Josephson array with an opposing second harmonic on the triangular lattice: moment bootstrap

On the infinite triangular lattice, each site has a phase θ and an integer charge n = −i∂/∂θ. A site has 6 neighbours. With θ_ij = θ_i − θ_j,
H = ½ Σ n_i² − ½ Σ_⟨ij⟩ cos θ_ij + ¼ Σ_⟨ij⟩ cos 2θ_ij.
Bound the ground-state energy per site, e.

Bounds and proved ranges are rounded outwards (lower ends down, upper ends up). Gaps come from the rounded bounds.

A first lower bound is an uncertainty relation. Let C + iS = ½ Σ_j exp i(θ − θ_j) around a site, so that C² + S² ≤ 9. For A = n − i(1/3)S, A†A ≥ 0 reads n² ≥ (1/3)C − (1/9)S². Bounding each cos 2θ_ij by ±1, a site's energy is at least ½n² − ½C − 3/4 ≥ (1/18)C² − (1/3)C − 5/4, so e ≥ −7/4.

Trial states give the upper bounds −0.5598 from a mean-field product with |⟨exp iθ⟩| = 0.78; −0.5660 from a product of clusters of 4 sites.

The bootstrap works with the moments of a large periodic lattice's ground state, which stays a ground state when averaged over the space group, complex conjugation, the global phase and (θ, n) → (−θ, −n). Let 1 be a neighbour of site 0, with a prime for another such neighbour, and average over the choices. Products are Weyl-ordered. Then
e = ½⟨n²⟩ − (3/2)⟨cos(θ₀ − θ₁)⟩ + ¾⟨cos(2θ₀ − 2θ₁)⟩.
Minimizing this under constraints that the ground state obeys gives a lower bound. For any operators O, the matrix ⟨O†O′⟩ is positive (positivity), and ⟨[H, O]⟩ = 0 (stationarity). As no O can lower the energy, the matrix G(O, O′) = ½⟨O†[H, O′] + O′†[H, O]⟩ is positive too (stability). For example,
⟨[H, n₀ exp i(θ₀ − θ₁)]⟩ = −1/4 + ¼⟨cos(θ₀ − θ₁)⟩ − (5/4)⟨cos(θ₁ − θ₁′)⟩ − ⟨n₀n₁ cos(θ₀ − θ₁)⟩ + ⟨n₀² cos(θ₀ − θ₁)⟩ + ¼⟨cos(2θ₀ − 2θ₁)⟩ − ¼⟨cos(3θ₀ − 3θ₁)⟩ + (5/4)⟨cos(θ₀ + θ₁ − 2θ₁′)⟩ + (5/4)⟨cos(2θ₀ − θ₁ − θ₁′)⟩ − (5/4)⟨cos(3θ₀ − θ₁ − 2θ₁′)⟩ = 0
G(n, n) = (3/2)⟨cos(θ₀ − θ₁)⟩ − 3⟨cos(2θ₀ − 2θ₁)⟩
G(exp(iθ), exp(iθ)) = 1/2
G(n exp(iθ), n exp(iθ)) = 1/8 + (3/2)⟨n²⟩ + (3/2)⟨cos(θ₀ − θ₁)⟩ − 3⟨cos(2θ₀ − 2θ₁)⟩
G(exp(iθ), n exp(iθ)) = 1/4 + ⟨n²⟩

The first rung is positivity for the operators 1, n₀, and n_j and exp ±iθ_0j for the 6 neighbours j of site 0. Later rungs add stationarity and stability, which grow with the moments in use, and these groups of operators (not counting any that the first rung has):
phases (38 operators): exp iθ, exp 2iθ within two steps
far (60 operators): n and exp iθ_ij on bonds with an end within one step
two-step (54 operators): exp iθ_ik for two-step paths ijk that contain site 0
doubles (12 operators): exp 2iθ_ij on bonds at site 0
kicks (38 operators): exp iθ_i times 1, n_i, n_j or exp iθ_ij on the same bonds
currents (24 operators): n_i exp ±iθ_ij there
Each dual certificate is checked in interval arithmetic. Its residual is controlled by a priori bounds from ⟨n²⟩ ≤ 4.6, which holds because e is at most the energy of n = 0.

Each row keeps the earlier constraints. Where there was a choice, the first column shows the gap that each candidate would leave, and the best was taken. Gaps to −0.5660 are relative to the best trial state's gain over the state n = 0, which is 0.5660.
gap if added | added | moments | largest matrix | e ≥ | gap | seconds (other candidates excluded)
– | first rung | 11 | 20 | −1.0626 | 88% | 0.02
phases 85%, far 87%, two-step 85%, doubles 18%, kicks 14%, currents 18%, stationarity 88%, stability 88% | kicks | 33 | 38 | −0.6473 | 14% | 0.04
phases 13%, far 13%, two-step 14%, doubles 14%, currents 14%, stationarity 13%, stability 14% | phases | 51 | 50 | −0.6380 | 13% | 0.07
far 13%, two-step 13%, doubles 13%, currents 13%, stationarity 12%, stability 12% | stationarity | 51 | 50 | −0.6334 | 12% | 0.06
far 12%, two-step 12%, doubles 12%, currents 12%, stability 12% | two-step | 94 | 74 | −0.6327 | 12% | 0.2
far 12%, doubles 12%, currents 11%, stability 12% | currents | 105 | 98 | −0.6273 | 11% | 0.2
far 10%, doubles 9.4%, stability 10% | doubles | 126 | 110 | −0.6190 | 9.4% | 0.3
far 8.3%, stability 7.9% | stability | 602 | 110 | −0.6106 | 7.9% | 3
– | far | 744 | 158 | −0.6057 | 7.0% | 4
The last rung has 47 stationarity equations. Its gap is 9.9% without currents, 9.7% without doubles, 8.3% without stability, 7.9% without far, 7.3% without stationarity, 7.3% without two-step and still 7.0% without phases or without kicks.

Some optimal moments of the first and last rungs follow. They are uncertified, and quantities at an optimum use their unrounded values. Extremizing a moment on the last rung, with the energy held below the best trial state's, proves a range for it. A dash marks a first-rung moment that isn't in e.
moment | first rung | last rung | proved range
⟨n²⟩ | 0.10 | 0.46 | 0.38 to 0.60
⟨cos(θ₀ − θ₁)⟩ | 0.409 | 0.612 | 0.549 to 0.639
⟨n₀n₁⟩ | – | −0.06 | −0.13 to 0.03
⟨cos(2θ₀ − 2θ₁)⟩ | −0.67 | 0.11 | 0.03 to 0.14
At the last optimum, G(exp(iθ), n exp(iθ))² ≤ G(exp(iθ), exp(iθ)) G(n exp(iθ), n exp(iθ)) reads 0.706² ≤ 0.500 × 1.39. In all, −0.6057 ≤ e ≤ −0.5660. Fitted to the last rung's moments, the operator A ≈ n₀ − 0.29i Σ_j sin θ_0j + 0.13i Σ_j sin 2θ_0j has ⟨A†A⟩ = 0.0072 before rounding, against 0.46 for its first term alone, so its square is a nearly tight constraint.

With kicks, phases, stationarity, two-step and currents added, at other Josephson couplings:
factor | e ≥ | trial state's e | ⟨n²⟩
1/4 | −0.062 | −0.025 | 0.02 to 0.33
1/2 | −0.230 | −0.177 | 0.19 to 0.49
2 | −1.486 | −1.409 | 0.48 to 0.86
4 | −3.29 | −3.16 | 0.58 to 1.24